Boundary terms in a cluster bound for the Hubbard model with correlated hopping on the diamond chain at n = 1/3

Spin-½ electrons move on an infinite one-dimensional lattice with sites A, B and C in each cell. Each cell's bonds, with the far end's cell offset in brackets, are A–B, A–C, B–A(1), C–A(1). Coordination numbers are 4 for A, and 2 for B and C.

  H = Σ_bonds [−t T_ij + κ(X_ij + X_ji)] + Σ_sites U d_i,

with T_ij = Σ_σ (c†_iσ c_jσ + h.c.), n_i = n_i↑ + n_i↓, d_i = n_i↑ n_i↓ and X_ij = Σ_σ (c†_iσ c_jσ + h.c.) n_i,−σ. Here t = 1, κ = −0.5 and U = 16. There are n = 1/3 electrons per site, or 1 per cell, and e is the ground-state energy per site.

Take the cluster A0 B0 C0 A1 B1 C1, with sites numbered 1 to 6 in that order. Sites are named by position, so B1 is site B of cell 1. Which equalities between the means of equivalent operators raise its lower bound on e most, starting from equal weights?

Bounds are rounded outwards (lower ones down, upper ones up), and a tiny safety margin can shift even round values. Gaps and percentages come from the printed numbers.

Averaging a ground state over the lattice's symmetries keeps its energy and gives equivalent terms equal means. The equivalent sites are B ~ C. So if a cluster operator h has the same total coefficient, for each type of term, as one cell of H − μ Σ n_i, then 3e − μ = ⟨h⟩, which is at least the lowest level λ of h over all sectors of particle number and Sᶻ. Each bound has its own best μ, and a cluster's means refer to a mixture of the lowest states of h with the right density. The cluster has the bonds 12 13 24 34 45 46. Equal weights give
  h = −(2/3)(T_12 + T_13 + T_24 + T_34 + T_45 + T_46) + 8(d_1 + d_2 + d_3 + d_4 + d_5 + d_6) − (1/3)(X_12 + X_13 + X_21 + X_24 + X_31 + X_34 + X_42 + X_43 + X_45 + X_46 + X_54 + X_64) − μ[0.5(n_1 + n_2 + n_3 + n_4 + n_5 + n_6)],
and e ≥ −0.9180 at μ ≈ −0.60. The largest sector has 400 states. Some of the means that should agree are (uncertified)
  d_1 0.004, d_4 0.024;
  T_12 0.682, T_24 0.830, T_45 0.580;
  X_12 0.044, X_42 0.166, X_45 0.092;
  X_21 0.056, X_24 0.088, X_54 0.016;
  n_1 0.347, n_4 0.577;
  n_2 0.378, n_5 0.160.

Upper bounds come from trial states. Uncorrelated sites, filled at random so as to minimize just the on-site terms, have energy 0. A Hartree–Fock state in a doubled cell (local spins up to 0.27, hardly any net spin) gives e ≤ −0.6309. Matrix-product states of bond dimension 16, 40 and 100 give e ≤ −0.7596, −0.7627 and −0.7631. A gap is the distance from a lower bound to −0.7631, relative to the energy 0.7631 gained over the uncorrelated sites.

If operators F and G are equivalent in the lattice, a multiple of F − G may be added to h, and the best one forces ⟨F⟩ = ⟨G⟩. Below, operators are averaged over the permutations generated by (2 3)(5 6). We write Y_ij = Σ_σ (c†_iσ c_jσ + h.c.)(n_i,−σ − n_j,−σ)² and R_kij = c†_k↑ c†_k↓ (c_i↓ c_j↑ + c_j↓ c_i↑) + h.c. For the five types of operator whose means disagree most, among simple ones on up to three orbitals, imposing just the most violated relation gives
  T_23 − T_56, with mean 0.374: e ≥ −0.8934;
  T_24 − T_45, with mean 0.250: e ≥ −0.9001;
  n_4 − n_1, with mean 0.230: e ≥ −0.9047;
  n_2 − n_5, with mean 0.218: e ≥ −0.8930;
  n_4 T_23 − n_4 T_56, with mean 0.202: e ≥ −0.8973.
Each step below makes such trials and keeps the best, reoptimizing all coefficients. An arrow is a translation, and ~ another symmetry.
step | F | G | their sites | ⟨F⟩, ⟨G⟩ before | both after | lower bound | its rise as a share of the starting gap
1 | n_2 | n_5 | B0 → B1 | 0.378, 0.160 | 0.278 | −0.8930 | 16%
2 | Y_24 | Y_12 | B0 A1 ~ A0 B0 | 0.214, 0.055 | 0.128 | −0.8628 | 19%
3 | R_246 | R_534 | B0 A1 C1 ~ B1 C0 A1 | 0.052, 0.030 | 0.041 | −0.8602 | 1.7%
4 | n_4 | n_1 | A1 → A0 | 0.479, 0.438 | 0.464 | −0.8594 | 0.5%
5 | n_2 T_34 | n_5 T_46 | B0 C0 A1 ~ B1 A1 C1 | 0.108, 0.104 | 0.107 | −0.8593 | 0.1%

Steps 2, 3 and 5 bring in operators that h did not contain. Rounded to three decimals, the final certificate, at μ = −1.302, adds to h
  0.749(n_2 − n_5) + 0.944(Y_24 − Y_12) + 0.776(R_246 − R_534) + 0.136(n_4 − n_1) + 0.099(n_2 T_34 − n_5 T_46).
With 0, 1, 2, … electrons the lowest levels are about 0.00, −0.80, −1.276, −1.259, −1.07, 0.15, 1.61, 8.22, 15.82, 24.30, 33.38, 44.03, 55.81. The proved minimum gives e ≥ [−1.2759 − 1.302]/3 = −0.8593.

Optimizing the weights of H's terms imposes 10 relations and gives −0.8593. Whole families, with S_i the spin at i, P_ij = c†_i↑ c†_i↓ c_j↓ c_j↑ + h.c. and S_ij = ½ c†_i σ c_j + h.c. (σ being the Pauli matrices), add next to nothing to that. The trials were of T_ij, n_i n_j, S_i·S_j, P_ij, X_ij, Y_ij, n_i d_j, d_i d_j, n_k T_ij, S_k·S_ij, R_kij, d_k T_ij, n_k n_i n_j, n_k S_i·S_j and d_k S_i·S_j, alone and in combination.

The gap 0.0962 of the best bound splits among the terms of H by the difference of their uncertified means:
term | coefficient per site | mean in the bound | in the best trial state | part of the gap
d_i on A | 16/3 | 0.0111 | 0.0093 | −0.010
d_i on B and C | 32/3 | 0.0028 | 0.0024 | −0.004
T_ij | −4/3 | 0.6523 | 0.5810 | 0.095
X_ij with i on A | −2/3 | 0.0782 | 0.0632 | 0.010
X_ij with i on B and C | −2/3 | 0.0391 | 0.0320 | 0.005

Result: −0.8593 ≤ e ≤ −0.7631, a gap of 13%. The lower bound comes from step 5, as worked above. The best mean-field energy found, −0.6309, is too high by 0.1322 to 0.2284.